Zero-point isotope shift between ²⁷Al¹¹⁸Sn and ²⁷Al¹²⁰Sn

The ⁴Σ⁻ state of ²⁷Al¹¹⁸Sn, not rotating and with electron spin ignored, is modelled in cm⁻¹ on the whole line by

H = −1.10558 d²/dx² + V, V = 16510y² + 100y³ + 1500y⁴ − 300y⁵, y = 1 − e⁻ˣ < 1.

Here x = 1.2(r − 2.654) for a bond length r in Å, and the reduced mass 21.95678 u gives the kinetic coefficient K = 1.10558. V was fitted to CCSD(T)/def2-TZVPP energies from 2.41 to 3.11 Å (rms error 1 cm⁻¹ about its unrounded minimum) and made to keep a single well outside that range; the rounded numbers define H.

For ²⁷Al¹²⁰Sn (reduced mass 22.02521 u) V is the same and K = 1.102145. With E(K) the lowest eigenvalue, bound Δ = E(1.10558) − E(1.102145), and the rms spread of r in ²⁷Al¹¹⁸Sn. All claims are about this model, not about experiment.

Bounds, including derived ones and any figure marked "at least", are rounded outwards (lower ones down, upper ones up). Percentages of Δ come from the printed bounds, and ⟨V⟩ is the printed upper bound less the kinetic energy.

Sturm's theorem gives V ≥ 16520(y + 1×10⁻⁵)² − 0.027, a Morse curve, so at each K used below

E(K) ≥ 1.00001√(16520K) − K/4 − 0.027.

This is 134.8429 for ²⁷Al¹¹⁸Sn and 134.6337 for ²⁷Al¹²⁰Sn. The state exp(−px − be⁻ˣ) has kinetic energy Kp/2. For ²⁷Al¹¹⁸Sn, p = 121.8 and b = 122.3 give 67.3298220 and ⟨V⟩ ≈ 67.5747385, so E ≤ 134.9045605, with energy variance 0.02297. For ²⁷Al¹²⁰Sn, p = 122 and b = 122.5 give 67.2308450 and ⟨V⟩ ≈ 67.4642874, so E ≤ 134.6951324, with energy variance 0.02138. From V ≥ 16500y², the next levels are at least 402.7 and 402. Temple's inequality subtracts 0.02297/267.80 and 0.02138/267.30, leaving the lower bounds 134.9044746 and 134.6950523.

Subtracting gives 0.14 ≤ Δ ≤ 0.28 with the Morse bound. But H is linear in K, so E(K) is concave, and the slope Δ/0.003435 lies between those of chords reaching a distance h further out on either side, to fictitious masses. Errors in E are then multiplied by 0.003435/h, while curvature costs more as h grows. With h = 0.04, the Morse formula gives E(1.14558) ≥ 137.256 and E(1.062145) ≥ 132.1725, so

(137.256 − 134.9045605)/0.04 ≤ Δ/0.003435 ≤ (134.6951324 − 132.1725)/0.04, or 0.201 ≤ Δ ≤ 0.217.

The table repeats this with three grades of bound on E, each also calculated at the fictitious masses. The last multiplies the trial state by a sextic in y (4 ms per mass), which gives [134.9045235, 134.9045236] and [134.6950987, 134.6950988] for the two real ones.

Δ from | Morse | Temple | Temple, 7 functions
subtraction | [0.14, 0.28] | [0.20934, 0.20951] | [0.2094247, 0.2094249]
h = 0.6 | [0.186, 0.251] | [0.186, 0.251] | [0.186, 0.251]
h = 0.2 | [0.199, 0.221] | [0.200, 0.221] | [0.200, 0.221]
h = 0.04 | [0.201, 0.217] | [0.2073, 0.2116] | [0.2073, 0.2116]
h = 0.01 | [0.187, 0.232] | [0.2087, 0.2102] | [0.2087, 0.2101]
h = 0.002 | [0.10, 0.32] | [0.20902, 0.20983] | [0.20916, 0.20969]

With the Morse bound, chords at h = 0.04 narrow the width from 67% of Δ to 7.6%. With Temple's, subtraction (0.081% of Δ) beats the best chords (0.39%, at h = 0.002). With 7 functions, subtraction (9.5×10⁻⁵% of Δ) beats the best chords (0.25%, at h = 0.002). The table's best ends give 0.2094247 ≤ Δ ≤ 0.2094249 cm⁻¹. The harmonic rule √16510·(√1.10558 − √1.102145) = 0.210045 is too high by at least 0.00062; less the Morse term 0.003435/4 it is 0.209186, too low by at least 0.00023.

The slope dE/dK is ⟨−d²/dx²⟩. Chords to K = 1.10558 ± 0.001, with 11 functions, put it between 60.906 and 60.935, so Heisenberg's inequality gives Var x ≥ 1/(4·60.935). In the other direction, the sum rule Σₙ(Eₙ − E₀)|x₀ₙ|² = 1.10558 gives Var x ≤ 1.10558/(E₁ − E₀). From V ≥ 16600y² − 2, E₂ ≥ 668, and Lehmann's method with 10 functions proves E₁ − E₀ ≥ 268.314. Dividing by the scale 1.2 Å⁻¹, the rms spread of r in ²⁷Al¹¹⁸Sn lies in [5.337, 5.350] pm. A grid solution has 5.344 pm, with 0.41% of the sum rule beyond n = 1 (both uncertified). The harmonic value 5.33046 pm is too low by at least 0.0065 pm.

Gaps and ratios use the printed bounds unless stated. Intermediate decimals and uncertified values are each rounded from full precision, but the Morse term is subtracted from the harmonic rule as printed.